Sum-rule bounds on the polarizability of fluorosilane

Fluorosilane, H₃SiF, has Si–F in that order along the threefold axis z, and one H in the yz plane. It has Si–H = 1.49 Å, Si–F = 1.63 Å and ∠HSiF = 109°. Ĥ is the Coulomb Hamiltonian of 6 electrons (20 more are frozen) in 6 orbitals: 7a₁² 3e⁴ of Hartree–Fock (RHF) in aug-cc-pVDZ, and the 3 virtual combinations spanning their coupled response to an electric field along z. Its rounded integrals define a finite-basis problem, not the continuum one. Energies are in Eh, with totals counted from E(RHF) = −390.177 Eh. The Fock levels are 7a₁ −0.637 (41% on F), 3e −0.490 (64% on H), v₁ 0.173 and v₂ 0.284. Percentages are uncertified weights of orbitals on sets of like atoms and, below, of vectors in excitations i → a of the RHF determinant (only the largest are listed).

ψ is the lowest of 95 ¹A′ states (in Cs). An excited state n, at ω above it, has strength s = |⟨n|Z|ψ⟩|², where Z sums the electrons' coordinates. Bound α_zz = 2Σs/ω in atomic units, from the sums m_k = Σsωᵏ, which are expectation values in ψ, and a sharp floor under ω. Bounds are rounded outwards. Widths are taken from the printed bounds; other table entries, intermediate steps and diagnostics use unrounded values.

Z takes ψ into 94 excited ¹A′ states, as 58% 3e → v₂ and 41% 7a₁ → v₁. The lowest (96% 3e → v₁) has ω ≥ Δ = 0.408. Both ψ and Δ come from an untimed diagonalization, and are then verified. The sums are m₀ = 5.83308, m₁ = 3.31732, m₂ = 1.88976 and m₃ = 1.08029. Putting every ω at Δ gives Unsöld's α_zz ≤ 2m₀/Δ = 11.666/0.408 ≈ 28.6. The mean is a₁ = m₁/m₀ = 0.56871, so by convexity α_zz ≥ 11.666/0.56871 ≈ 20.513. With the variance b₁² = m₂/m₀ − a₁² ≈ 0.00054, the worst case is a 2×2 matrix with elements a₁, b₁ and a* that has one level at Δ. That needs a* = 0.408 + 0.00054/(0.56871 − 0.408) ≈ 0.4114, so α_zz ≤ 11.666/(0.56871 − 0.00054/0.4114) < 20.562. From m₃ the true element is a₂ ≈ 1.190, and 11.666/(0.56871 − 0.00054/1.190) ≈ 20.529 is a lower bound again. In general the sums through m_2k fix k Lanczos steps, and α_zz = 2m₀/(a₁ − b₁²/(a₂ − b₂²/…)). As the derivatives of 1/ω alternate in sign, this is too low when cut off after a_k (Gauss), and too high when closed by the a* that puts a pole at Δ (Radau):
k | a_k | b_k | a* | α_zz ≥ | ≤ | width/middle
1 | 0.5687 | 0.02330 | 0.4114 | 20.513 | 20.562 | 0.24%
2 | 1.190 | 0.1551 | 0.4389 | 20.5299 | 20.5308 | 0.0044%
3 | 1.251 | 0.4353 | 0.6414 | 20.5301 | 20.5303 | 0.00097%

The 3 steps take 0.3 ms. At k = 2, Gauss puts the rounded strengths 5.825 at 0.568 and 0.008 at 1.191, and Radau 0.005 at 0.408, 5.821 at 0.568 and 0.007 at 1.221. The uncertified spectrum's main lines are 0.376 at 0.561 (66% 3e → v₂) and 5.45 at 0.568 (66% 7a₁ → v₁). Radau's pole at Δ gives 0.11% of its bound, but that level is dark. The upper side has 61% of the unrounded slack. The oscillator strengths sum to 2m₁ = 6.63, against 6 active electrons, and Kirkwood's continuum formula 4m₀²/6 = 22.68 is no lower bound here: it exceeds the upper one.

For comparison, coupled Hartree–Fock with all electrons and all of aug-cc-pVDZ gives α_zz = 25.0 (uncertified). At a frequency ν < 0.408, 2/ω becomes 1/(ω − ν) + 1/(ω + ν). At k = 3, the ν² coefficient of α_zz lies in [63.6441, 63.6485], and α_zz(ν) in:
ν | k = 1 | k = 2 | k = 3
0.12 | [21.469, 21.537] | [21.4891, 21.4905] | [21.4894, 21.4897]
0.24 | [24.95, 25.14] | [24.9925, 24.9973] | [24.9934, 24.9942]
0.37 | [35.5, 37.7] | [35.669, 35.743] | [35.672, 35.689]

Changing Si–F from 1.63 Å, with new orbitals:
Si–F | Δ | m₀ | a₁ | b₁ | α_zz at k = 1 | at k = 3
1.40 Å | 0.390 | 5.203 | 0.5710 | 0.0147 | [18.224, 18.242] | [18.2303, 18.2306]
1.90 Å | 0.403 | 6.433 | 0.5326 | 0.0645 | [24.15, 24.61] | [24.4109, 24.4145]
2.20 Å | 0.336 | 6.570 | 0.4788 | 0.140 | [27.4, 30.1] | [29.528, 29.579]
2.60 Å | 0.152 | 5.070 | 0.2336 | 0.152 | [43.4, 56.2] | [48.11, 49.06]

So α_zz rises at each step from 1.40 Å to 2.60 Å.